Combining N-representability conditions on a budget: 10 electrons in 9 orbitals of Si₅ as a trigonal bipyramid with edges of 2.20 Å

Si₅, as a trigonal bipyramid (apexes last) with edges of 2.20 Å. We keep 10 electrons in 9 localized ROHF/6-31G orbitals of the triplet, and freeze the other 60. Filled in the mean field: 1 = s(Si2), 2 = s(Si3), 3 = sp(Si5), 4 = σ(Si4–Si2–Si5). Half filled: 5 = sp(Si1) − sp(Si2) − sp(Si3), 6 = p(Si1) − sp(Si2) + sp(Si3). Empty: 7 = σ*(Si1–Si2), 8 = σ*(Si1–Si3), 9 = σ*(Si2–Si5).

H = Σ h_pq E_pq + ½ Σ (pq|rs)(E_pq E_rs − δ_qr E_ps), where E_pq = a_p†a_q + b_p†b_q, and a and b annihilate up and down electrons. Our bounds are for this finite model, defined by these rounded integrals, with h_pq = h_qp, (pq|rs) = (qp|rs) = (rs|pq) and all others zero. Repulsion integrals under 15 were replaced by their mean field. All energies are in millihartree.
h11 = −2856, h22 = −2729, h33 = −2434, h44 = −2766, h55 = −2353, h66 = −2369, h77 = −2179, h88 = −2056, h99 = −2276, h12 = 9, h13 = −25, h14 = 87, h16 = 56, h17 = 106, h18 = −47, h19 = −84, h23 = −25, h25 = −81, h26 = 42, h27 = −83, h28 = 53, h34 = 75, h39 = 141, h49 = 14, h57 = −119, h58 = −66, h67 = 104, h68 = −55, h78 = −12, h79 = −21
(11|11) = 347, (11|22) = 233, (11|33) = 194, (11|44) = 321, (11|55) = 255, (11|66) = 263, (11|77) = 291, (11|88) = 216, (11|99) = 271, (22|22) = 347, (22|33) = 194, (22|44) = 225, (22|55) = 255, (22|66) = 263, (22|77) = 216, (22|88) = 291, (22|99) = 212, (33|33) = 424, (33|44) = 225, (33|55) = 178, (33|66) = 178, (33|77) = 183, (33|88) = 183, (33|99) = 318, (44|44) = 347, (44|55) = 233, (44|66) = 237, (44|77) = 266, (44|88) = 204, (44|99) = 289, (55|55) = 268, (55|66) = 244, (55|77) = 257, (55|88) = 257, (55|99) = 213, (66|66) = 268, (66|77) = 256, (66|88) = 256, (66|99) = 216, (77|77) = 313, (77|88) = 242, (77|99) = 234, (88|88) = 313, (88|99) = 196, (99|99) = 327
(12|12) = 19, (14|14) = 64, (15|15) = 37, (16|16) = 49, (17|17) = 33, (19|19) = 26, (25|25) = 37, (26|26) = 49, (28|28) = 33, (39|39) = 51, (49|49) = 56, (57|57) = 25, (58|58) = 25, (67|67) = 42, (68|68) = 42
(11|15) = −23, (11|16) = −40, (11|17) = −19, (11|19) = 27, (11|25) = 27, (11|26) = −28, (11|27) = 24, (11|39) = −32, (11|49) = −47, (11|57) = 33, (11|67) = −36, (22|15) = 27, (22|16) = 28, (22|18) = 24, (22|25) = −23, (22|26) = 40, (22|28) = −19, (22|58) = 33, (22|68) = 36, (33|14) = −43, (33|49) = 71, (44|15) = −15, (44|16) = −26, (44|17) = −27, (44|25) = 25, (44|26) = −23, (44|27) = 18, (44|39) = −38, (44|49) = −27, (44|57) = 26, (44|67) = −24, (55|17) = −16, (55|19) = 15, (55|28) = −16, (55|49) = −15, (66|19) = 16, (66|49) = −19, (77|17) = −18, (77|19) = 22, (77|25) = 24, (77|26) = −42, (77|39) = −21, (77|49) = −27, (77|68) = −29, (88|15) = 24, (88|16) = 42, (88|28) = −18, (88|67) = 29, (99|14) = −42, (99|16) = −16, (99|17) = −17, (99|25) = 15, (99|26) = −17, (99|34) = −16, (99|39) = −20, (99|49) = 29, (99|57) = 17, (99|67) = −15
(12|16) = −16, (12|26) = 16, (14|19) = −22, (14|49) = −26, (16|17) = −17, (16|27) = −16, (16|49) = 22, (16|67) = 35, (18|26) = 16, (18|68) = 21, (26|28) = 17, (26|68) = 35, (27|67) = −21, (34|39) = 23, (49|67) = 16, (67|68) = −18

What is the best lower bound on the energy E of the lowest triplet that we can find, if the conditions that we add to P, Q and G may cost 6000 in all? The variational 2-RDM (two-electron reduced density matrix) lower bound, or bootstrap, is a semidefinite program. Its unknowns are the one- and two-body moments (expectation values), and it minimizes ⟨H⟩ under conditions that the true state meets. The moments that it finds, the minimizer, need not be those of any state. They can be taken real, and averaged over spin rotations. For an open shell, averaging over rotations makes the program smaller but the bound weaker. We start with the sum rules ⟨N⟩ = 10, ⟨E_pq N⟩ = 10⟨E_pq⟩ and ⟨S²⟩ = 2, and with ⟨O†O⟩ ≥ 0 for every O that removes two electrons (the P condition), adds two (Q) or moves one (G).

For orbital 1, say, n1 = E11, m1 = 2 − n1, q1 = n1 − 1, S1 is its spin, and z1, s1 and d1 project on zero, single and double occupation. A configuration lists the number of electrons in each orbital. The upper bound comes from a trial state, here the lowest triplet eigenvector, at −15648.313. Its main configurations, with their weights rounded down, are 222211000 97.5%, 212211010 0.52%, 122211100 0.49%, 220211002 0.37%, 222011002 0.31%, 122112001 0.11%. Numbers are computed in floating point unless they are called proved. Proved bounds are rounded outwards. Unproved energies and gains can be off by 1 in their last digit, as we round them so that they add up. Working uses the printed numbers, an expectation value given without working uses the unrounded moments, and a 0 may be a small number rounded.

P, Q and G give −15657.036, which leaves a gap of 8.723. We show a few of the moments, rounded, in units of 10⁻⁴. We mostly pick ones that differ a lot from the trial state's, or that a test below depends on.
moment | meaning | trial state | minimizer
d7 | σ*(Si1–Si2) doubly occupied | 14 | 76
d8 | σ*(Si1–Si3) doubly occupied | 14 | 70
d9 | σ*(Si2–Si5) doubly occupied | 76 | 121
s5 | orbital 5 singly occupied | 9999 | 9775
s6 | orbital 6 singly occupied | 9953 | 9694
S5·S9 | spin correlation of orbital 5 and σ*(Si2–Si5) | 0 | 50
E71² | a pair from s(Si2) to σ*(Si1–Si2) | −627 | −1161
Against the trial state, the minimizer changes the terms of H that move no electrons by +17.94. Among the others, it saves most on moving a pair from s(Si2) to σ*(Si1–Si2) (−1.76), then an electron from s(Si2) to σ*(Si1–Si2) (−1.72), then two electrons from s(Si2) and σ(Si4–Si2–Si5) to orbital 6 and σ*(Si2–Si5) (−1.65).

Erdahl's T1 condition is ⟨O†O + OO†⟩ ≥ 0 for any sum O of products of three annihilators. The three-body terms cancel. T2 is like T1, but for products of a creator followed by two annihilators. The negative eigenvalues of the whole T1 matrix, over spin orbitals, add up to −3834 in those units, with most weight on products of the orbitals 167 (6%), 268 (4%), 267 (4%) and 168 (4%). Those of T2 add up to −15059, led by 1†16 (2%), 9†17 (2%), 2†26 (2%) and 7†67 (2%).

To find the numbered tests, we scan thousands of simple inequalities at the minimizer, and pick a few that it breaks, favouring short ones with a large estimated gain.

(1) W = 3 S4·S9 − S5·S9 vanishes unless σ*(Si2–Si5) has an unpaired electron. If only orbital 4 has one too, W ≥ −9/4, and if only 5 has, W ≥ −¼. If both have, W is ½ in the quartet and −½ ± ½√13 in the doublets. So, rounding down, W ≥ −(19/8) s9.
⟨(19/8) s9 + 3 S4·S9 − S5·S9⟩ = (19/8)(15) + 3(−27) − 50 ≈ −95, which is impossible. The trial state gives 5.7.

(2) An odd number of electrons in orbital 6 leaves a net spin. With Y = q6 and T = 2 S2 + S6 + 2 S7, Y + 2Tz is odd, so its square is at least 1, and averaging over rotations gives 3Y² + 4T² ≥ 3.
⟨Y²⟩ = ⟨1 − s6⟩ = 10000 − 9694 = 306
⟨T²⟩ = ⟨3 s2 + ¾ s6 + 3 s7 + 4 S2·S6 + 8 S2·S7 + 4 S6·S7⟩ = 3(28) + ¾(9694) + 3(26) + 4(−54) + 8(−14) + 4(−47) = 6916.5
⟨3Y² + 4T² − 3⟩ = 3(306) + 4(6916.5) − 30000 = −1416, which is impossible. The trial state gives 695.

(3) The spin of orbital 5 can couple to σ*(Si1–Si3) only while that holds one electron, and S5·S8 is −¾ in a singlet and ¼ in a triplet. So S5·S8 ≤ ¼ s8.
⟨¼ s8 − S5·S8⟩ = ¼(24) − 32 = −26, which is impossible. The trial state gives 5.8.

(4) While orbital 5 holds one electron, the other orbitals have spin ½ or 3/2, to make 1 in all. Then S5·S = ½(S² + S5² − (S − S5)²) is 1 or −½. So S5·S ≤ s5.
⟨S5·S⟩ = ⟨¾ s5 + S1·S5 + S2·S5 + S3·S5 + S4·S5 + S5·S6 + S5·S7 + S5·S8 + S5·S9⟩ = ¾(9775) + 32 + 25 + 52 + 48 + 2406 + 24 + 32 + 50 ≈ 10000
⟨s5 − S5·S⟩ = 9775 − 10000 = −225, which is impossible. The trial state gives 0.3.

Braces limit O to some orbitals. Three sets in braces give the orbitals for each of O's three factors. Doublet or quartet limits O to that spin. We can ask that a few orbitals have a positive reduced density matrix, with only the electron numbers and spins that the other orbitals can complete. Its higher moments are new unknowns, shared with any other condition on those orbitals.
A condition's cost is its number of Lagrange multipliers: one for an equation or inequality, and r(r + 1)/2 for each spin block with r rows, which makes 10044 for P, Q and G. Its least eigenvalue is that of its matrix at the current minimizer, in the moments' units, with a row for each distinct product of operators. Its gain is the rise in the bound when we add it and solve again. A density matrix has a row for each allowed state. Higher moments are chosen to make the least eigenvalue as large as possible, even where kept conditions share them.
These are the candidates, each tried on its own. Some come from the tests. The others are of types drawn at random, with any orbitals picked from many choices for a large estimated gain, at this minimizer or at the one with another candidate added.
condition | cost | least eigenvalue | gain
(a) (4) for every choice of orbitals | 9 | – | 0.599
(b) density matrix of {4,5,9} | 105 | −5.8 | 0.348
(c) density matrix of {2,6,7,8} | 944 | −1.3 | 2.130
(d) quartet T2 on {1,2,6,7,8} | 1275 | −65 | 2.948
(e) doublet T2 on {1,3,4,6}†{1,3,4}{1,3,4,9} | 1830 | −40 | 0.458
(f) T2 on {1,2,7,8}†{2,6,7}{2,6,8} | 1896 | −43 | 1.597
(g) T1 on {1,2,3,4,5,9} | 2695 | −56 | 0.898
(h) T1 on {7,9}{1,2,3,4,6}{1,3,4,5,7} | 3564 | −56 | 1.628

Do the gains add? We try some pairs.
conditions | cost | sum of their gains | gain together
(a) and (b) | 114 | 0.947 | 0.856
(a) and (c) | 953 | 2.729 | 2.382
(a) and (f) | 1905 | 2.196 | 1.868
(a) and (h) | 3573 | 2.227 | 2.061
(b) and (d) | 1380 | 3.296 | 3.186
(b) and (f) | 2001 | 1.945 | 1.879
(b) and (g) | 2800 | 1.246 | 1.088
(b) and (h) | 3669 | 1.976 | 1.777
(c) and (f) | 2840 | 3.727 | 2.291
(d) and (f) | 3171 | 4.545 | 3.069
(f) and (g) | 4591 | 2.495 | 2.409
(f) and (h) | 5460 | 3.225 | 2.748
Of these pairs, (d) and (f) overlap most, by 1.476. No pair gains much more than its parts.

These are all the combinations that fit the budget and leave no room for another candidate.
conditions | cost | sum of their gains | gain together
(a), (b), (c), (d) and (e) | 4163 | 6.483 | 4.080
(a), (b), (c), (d) and (f) | 4229 | 7.622 | 3.828
(a), (b), (c), (d) and (g) | 5028 | 6.923 | 4.469
(a), (b), (c), (d) and (h) | 5897 | 7.653 | 4.448
(a), (b), (c), (e) and (f) | 4784 | 5.132 | 3.117
(a), (b), (c), (e) and (g) | 5583 | 4.433 | 3.369
(a), (b), (c), (f) and (g) | 5649 | 5.572 | 3.298
(a), (b), (d), (e) and (f) | 5115 | 5.950 | 3.699
(a), (b), (d), (e) and (g) | 5914 | 5.251 | 4.144
(a), (b), (d), (f) and (g) | 5980 | 6.390 | 4.141
(a), (b), (e) and (h) | 5508 | 3.033 | 2.320
(a), (b), (f) and (h) | 5574 | 4.172 | 3.020
(a), (c), (d), (e) and (f) | 5954 | 7.732 | 3.847
We keep (a), (b), (c), (d) and (g). Adding up the separate gains would have chosen (a), (c), (d), (e) and (f), and lost 0.622.

The gap is now 4.254. What is still wrong with the minimizer?
moment | meaning | trial state | minimizer
s5 | orbital 5 singly occupied | 9999 | 9886
s6 | orbital 6 singly occupied | 9953 | 9806
m4n9 | holes in σ(Si4–Si2–Si5) times electrons in σ*(Si2–Si5) | 151 | 234
S6·S9 | spin correlation of orbital 6 and σ*(Si2–Si5) | 0 | 37
E71² | a pair from s(Si2) to σ*(Si1–Si2) | −627 | −962
Against the trial state, the minimizer changes the terms of H that move no electrons by +9.82. Among the others, it saves most on moving a pair from s(Si2) to σ*(Si1–Si2) (−1.10), then two electrons from s(Si2) and σ(Si4–Si2–Si5) to orbital 6 and σ*(Si2–Si5) (−1.06), then a pair from s(Si2) to σ*(Si2–Si5) (−0.91).

The negative eigenvalues of T1 add up to −1290, led by 167 (7%), 469 (4%), 268 (4%) and 169 (4%). Those of T2 add up to −5769, led by 9†17 (2%), 9†69 (2%), 1†16 (1%) and 2†16 (1%).

(5) The spin of orbital 6 can couple to σ*(Si2–Si5) only while that holds one electron. So S6·S9 ≤ ¼ s9.
⟨¼ s9 − S6·S9⟩ = ¼(32) − 37 = −29, which is impossible. The trial state gives 5.

(6) An odd number of electrons in sp(Si5), σ(Si4–Si2–Si5), orbital 6 and σ*(Si2–Si5) leaves a net spin. With Y = m3 + m4 − q6 − n9 and T = S3 + S4 − S6 + S9, Y + 2Tz is odd, so 3Y² + 4T² ≥ 3.
⟨Y²⟩ = ⟨1 + m3 + m4 + n9 + 2 z3 + 2 z4 − s6 + 2 d9 + 2 m3m4 − 2 m3q6 − 2 m3n9 − 2 m4q6 − 2 m4n9 + 2 q6n9⟩ = 10000 + 147 + 162 + 242 + 2(50) + 2(46) − 9806 + 2(105) + 2(52) − 2(3) − 2(237) − 2(69) − 2(234) + 2(4) = 173
⟨T²⟩ = ⟨¾ s3 + ¾ s4 + ¾ s6 + ¾ s9 + 2 S3·S4 − 2 S3·S6 + 2 S3·S9 − 2 S4·S6 + 2 S4·S9 − 2 S6·S9⟩ = ¾(47) + ¾(71) + ¾(9806) + ¾(32) + 2(−6) − 2(18) + 2(−1) − 2(8) + 2(−24) − 2(37) = 7279
⟨3Y² + 4T² − 3⟩ = 3(173) + 4(7279) − 30000 = −365, which is impossible. The trial state gives 54.

T2′ extends T2 by letting each of its two squares add its own single annihilators, on any of the same orbitals, to O.
Leaving out each addition in turn would lose 0.038, 0.059, 0.441, 1.326 and 0.651. For comparison, P, Q and G would leave 3.915 with all of T1 at a cost of 32490, or 0.217 with all of T2′ at a cost of 332028.

For the member of the multiplet with Sz = S, which S₊ annihilates, instead of the average over rotations, P, Q and G alone would cost 29151 and leave an energy gap of 3.222.

For the conditions that we kept, the Lagrange multipliers write H as a constant plus terms with nonnegative expectation values (a sum-of-squares certificate, too long to print). Rounding them and the trial state, checking in exact arithmetic and rounding the result outwards proves −15652.567 ≤ E ≤ −15648.312.
Evaluating the certificate in the trial state shows where the remaining gap is, rounded so as to add up: 0.295 in P, 0.674 in Q, 2.161 in G, 0.019 in (4) for every choice of orbitals, 0.012 in the density matrix of {4,5,9}, 0.159 in the density matrix of {2,6,7,8}, 0.433 in quartet T2 on {1,2,6,7,8} and 0.501 in T1 on {1,2,3,4,5,9}.